Frustrating spins 1 on a triangulated polyhedron with 8 vertices

All 8 sites have spin s = 1. H = Σ J Sᵢ·Sⱼ over 18 bonds:
J = 1 on 1–7, 2–5, 2–7, 3–5, 4–5, 4–6, 4–7, 5–8, 6–8, 7–8
J = x on 1–2, 1–4, 2–3, 2–4, 3–4, 5–6, 5–7, 6–7
As x rises from 0, bound the first point x* at which the ground state's total spin changes.

Bounds are rounded outwards (lower ones down, upper ones up), and the intercepts and slopes of the states' lines are rounded up. Percentages come from the printed bounds.

Write H = A + xB. For x ≤ 0, Lieb–Mattis applies to the sublattices {1,2,3,4,8} and {5,6,7}, of spins 5×1 = 5 and 3×1 = 3, so S = 2. Let E be the lowest energy with S = 2, and F that of the other 8 sectors. Certified diagonalization (<0.1 s) gives, at x = 0:
S | multiplets | energy ≥ | slope ⟨B⟩ ≤
0 | 91 | −11.104 | 3.464
1 | 232 | −11.859 | 5.385
2 | 280 | −12.577 | 7.399
3 | 238 | −11.159 | 6.748
4 | 154 | −8.898 | 6.414
5 | 76 | −5.603 | 6.718
The 3 sectors left out have energy ≥ −1.361.

Split B into solvable pieces, with S(…) summing spins:
  0.5 S(1,3)·S(2,4) ≥ −0.5×2×(2 + 1) = −3
  0.25 S(1,2,4)² ≥ 0; likewise S(2,3,4)²
  0.5 S(5,6,7)² ≥ 0
Pairs in several pieces get their full J: 2×0.5 = 1 on 1–2, 1–4, 2–4 (and pairs equivalent by symmetry). Subtract the squares' s(s+1) terms, 3×2 = 6. So B ≥ −3 − 6 = −9. By Weyl, F ≥ −11.859 − 9x while E's state at x = 0 gives E ≤ −12.576 + 7.399x, so x* ≥ 0.717/16.399 ≥ 0.0437.

E and F are concave, so they lie above their chords and below their states' lines ⟨A⟩ + x⟨B⟩. The spin holds while one of E's lines is under F's chords, and has changed once one of F's lines is under E's chords. A coarse scan first finds the spin changed at x = 0.5, so start there.
x = 0.5: E ≥ −9.426 with line −11.102 + 3.354x, and F ≥ −9.774 (S = 0) with line −10.325 + 1.105x.
  −12.576 + 7.399x minus F's chord is −0.717 at 0 and 0.8975 at 0.5, so x* ≥ 0.5×0.717/1.6145 ≥ 0.22.
  −10.325 + 1.105x minus E's chord is 2.252 at 0 and −0.3465 at 0.5, so x* ≤ 0.5×2.252/2.5985 ≤ 0.44.
x = 0.3: E ≥ −10.468 with line −12.389 + 6.41x, and F ≥ −10.333 (S = 1) with line −11.723 + 4.639x.
  [0, 0.3] is safe: at worst, at 0.3, −10.466 < −10.333.
  −12.389 + 6.41x minus F's chord is −0.133 at 0.3 and 0.59 at 0.5, so x* ≥ 0.3 + 0.2×0.133/0.723 ≥ 0.336.
  −10.325 + 1.105x minus E's chord is 0.4745 at 0.3 and −0.3465 at 0.5, so x* ≤ 0.3 + 0.2×0.4745/0.821 ≤ 0.416.
x = 0.38: E ≥ −9.982 with line −12.129 + 5.653x, and F ≥ −9.979 (S = 1) with line −11.56 + 4.163x.
  [0.3, 0.38] is safe: at worst, at 0.38, −9.980 < −9.979.
  −12.129 + 5.653x minus F's chord is −0.00186 at 0.38 and 0.4715 at 0.5, so x* ≥ 0.38 + 0.12×0.00186/0.47336 ≥ 0.3804.
  −11.56 + 4.163x minus E's chord is 0.00394 at 0.38 and −0.0525 at 0.5, so x* ≤ 0.38 + 0.12×0.00394/0.05644 ≤ 0.3884.
x = 0.39: E ≥ −9.9258 with line −12.0794 + 5.5223x, and F ≥ −9.9507 (S = 0) with line −10.7573 + 2.0688x.
  −12.0794 + 5.5223x minus F's chord is −0.001926 at 0.38 and 0.024997 at 0.39, so x* ≥ 0.38 + 0.01×0.001926/0.026923 ≥ 0.3807.
  −11.56 + 4.163x minus E's chord is 0.00394 at 0.38 and −0.01063 at 0.39, so x* ≤ 0.38 + 0.01×0.00394/0.01457 ≤ 0.3828.
x = 0.382: E ≥ −9.9704 with line −12.12 + 5.6274x, and F ≥ −9.9702 (S = 1) with line −11.5541 + 4.1465x.
  [0.38, 0.382] is safe: at worst, at 0.382, −9.9703 < −9.9702.
  −12.12 + 5.6274x minus F's chord is −0.0001332 at 0.382 and 0.025386 at 0.39, so x* ≥ 0.382 + 0.008×0.0001332/0.0255192 ≥ 0.3820.
  −11.5541 + 4.1465x minus E's chord is 0.000263 at 0.382 and −0.011165 at 0.39, so x* ≤ 0.382 + 0.008×0.000263/0.011428 ≤ 0.3822.

So 0.3820 ≤ x* ≤ 0.3822. The width is 0.052% of the lower end, and Weyl's bound reached 11% of that end. To first order in x, S = 1 would cross at (−11.859 + 12.577)/(7.399 − 5.385) ≈ 0.357. Classical spins start to cant near 0.333. Further diagonalization finds a ground state with S = 1 at x = 0.383; S = 0 at x = 0.5, 1, 1.5 and 2; S = 1 at x = 3, 5 and 10.